Closed-form bounds for a C₂₄H₁₆ hydrocarbon with five hexagons in the Hubbard model

The molecule is C₂₄H₁₆, with the SMILES C=C1C=C(C2=CC=CC=C2)C2=C3C(=CC4=CC=CC=C42)C=CC=C13. Its 24 carbons, numbered in that order, have one π orbital each, and the 28 bonds are 1–2–…–10, 11–12–…–20, 21–22–23–24, 2–24, 4–11, 5–10, 11–20, 12–24, 13–21 and 15–20. The Hamiltonian is H = −t Σ hᵢⱼ + U Σ nᵢ↑nᵢ↓, where hᵢⱼ = Σσ (c†ᵢσ cⱼσ + h.c.) hops along a bond. Here t = 1 and U = 8, so energies are in units of t.

We bracket E₀, the lowest energy of this finite lattice model with 24 π electrons, from the bond graph and its spectrum. Working figures are rounded, while bounds come from interval arithmetic.

Bounds are rounded outwards (lower ones down, upper ones up), and working figures to the nearest. Gaps and percentages come from the printed bounds.

The graph is bipartite, with the 12 atoms 1, 3, 5, 7, 9, 11, 13, 15, 17, 19, 22 and 24 on one sublattice and 12 on the other, so by Lieb's theorem the ground state has spin 0. Its adjacency matrix A has no zero eigenvalues, and the eigenvalues are ±x, where y = x² solves y¹² − 28y¹¹ + 337y¹⁰ − … + 64 = 0. So x = 2.5785, 2.1658, 2.0971, 1.7881, 1.5692, 1.3019, 1.2438, 1 (twice), 0.8962, 0.7087 and 0.2367. Dropping the repulsion gives E₀ ≥ −2Σx ≥ −33.172.

At half filling the repulsion equals 4Σ(nᵢ − 1)². Give each atom all of its repulsion and half of each hop. Its d neighbours act as one orbital with hopping √d/2, so that star's lowest energy is 2 − √(4 + d). With one of degree 1, 14 of degree 2 and nine of degree 3, E₀ ≥ −0.2361 − 14×0.4495 − 9×0.6458 = −12.3413.

Langer and Mattis's bound splits H − 48 by spin, into two copies of Tσ + 2Σsᵢ(nᵢσ − ½), where Tσ is one spin's hopping and sᵢ = 2nᵢ,−σ − 1 = ±1 is conserved. With s the diagonal matrix of those signs, each is at least −½tr√(A² + 4 − 2(As + sA)). Changing sign on one sublattice reverses only the last term, so by concavity it can be dropped:
E₀ ≥ 48 − tr√(A² + 4) ≈ 48 − 2(3.2632 + 2.9480 + 2.8979 + 2.6828 + 2.5421 + 2.3864 + 2.3552 + 2×2.2361 + 2.1916 + 2.1219 + 2.0140) = −11.7506, and the certified bound is E₀ ≥ −11.751.

For upper bounds, let the two spins fill the negative levels of −A with opposite staggered potentials ±Δ. At Δ = 3.7, with ω = √(x² + Δ²), each eigenvalue ±x contributes −x²/ω to the hopping energy and Δ/ω to the total staggered moment.

x | eigenvalues | ω | x²/ω | Δ/ω
2.5785 | 2 | 4.5098 | 1.4743 | 0.8204
2.1658 | 2 | 4.2873 | 1.0941 | 0.8630
2.0971 | 2 | 4.2530 | 1.0341 | 0.8700
1.7881 | 2 | 4.1094 | 0.7780 | 0.9004
1.5692 | 2 | 4.0190 | 0.6127 | 0.9206
1.3019 | 2 | 3.9224 | 0.4321 | 0.9433
1.2438 | 2 | 3.9035 | 0.3963 | 0.9479
1.0000 | 4 | 3.8328 | 0.2609 | 0.9654
0.8962 | 2 | 3.8070 | 0.2110 | 0.9719
0.7087 | 2 | 3.7673 | 0.1333 | 0.9821
0.2367 | 2 | 3.7076 | 0.0151 | 0.9980

The hopping energy is −13.4056, and the moment per atom is m = 0.92903. Each atom's double occupancy is (1 − mᵢ²)/4, and uneven moments only lower the total, so this spin-density wave's repulsion is at most 48(1 − m²) ≈ 6.5714, and E₀ ≤ −6.834. A self-consistent unrestricted determinant reaches −6.845, with |n↑ − n↓| = 0.97 (1), 0.94 (3, 6, 7, 8, 9, 10, 14, 16, 17, 18, 19, 21, 22, 23) and 0.91 (2, 4, 5, 11, 12, 13, 15, 20, 24) on the atoms in brackets.

A product of singlets puts the six-electron ground state on the hexagons {2, 3, 4, 11, 12, 24}, {5, 6, 7, 8, 9, 10} and {15, 16, 17, 18, 19, 20} (at most −2.0481 each) and the two-electron one on 13–21 and 22–23 (4 − √20 = −0.4721 each), and leaves one electron on each of atoms 1 and 14. The other eight bonds average to zero, so E₀ ≤ −7.088.

With the product of singlets, −11.751 ≤ E₀ ≤ −7.088, a gap of 66% of that state's binding energy from separate atoms. The ground state is also a trial state at any other U′, with energy E₀ + (U′ − 8)D, where D = Σ⟨nᵢ↑nᵢ↓⟩. Langer and Mattis's bound is −20.650 at U′ = 3 and −4.292 at U′ = 25.5, so (−4.292 + 7.088)/17.5 ≤ D ≤ (−7.088 + 20.650)/5. The mean double occupancy D/24 therefore lies between 0.006 and 0.114.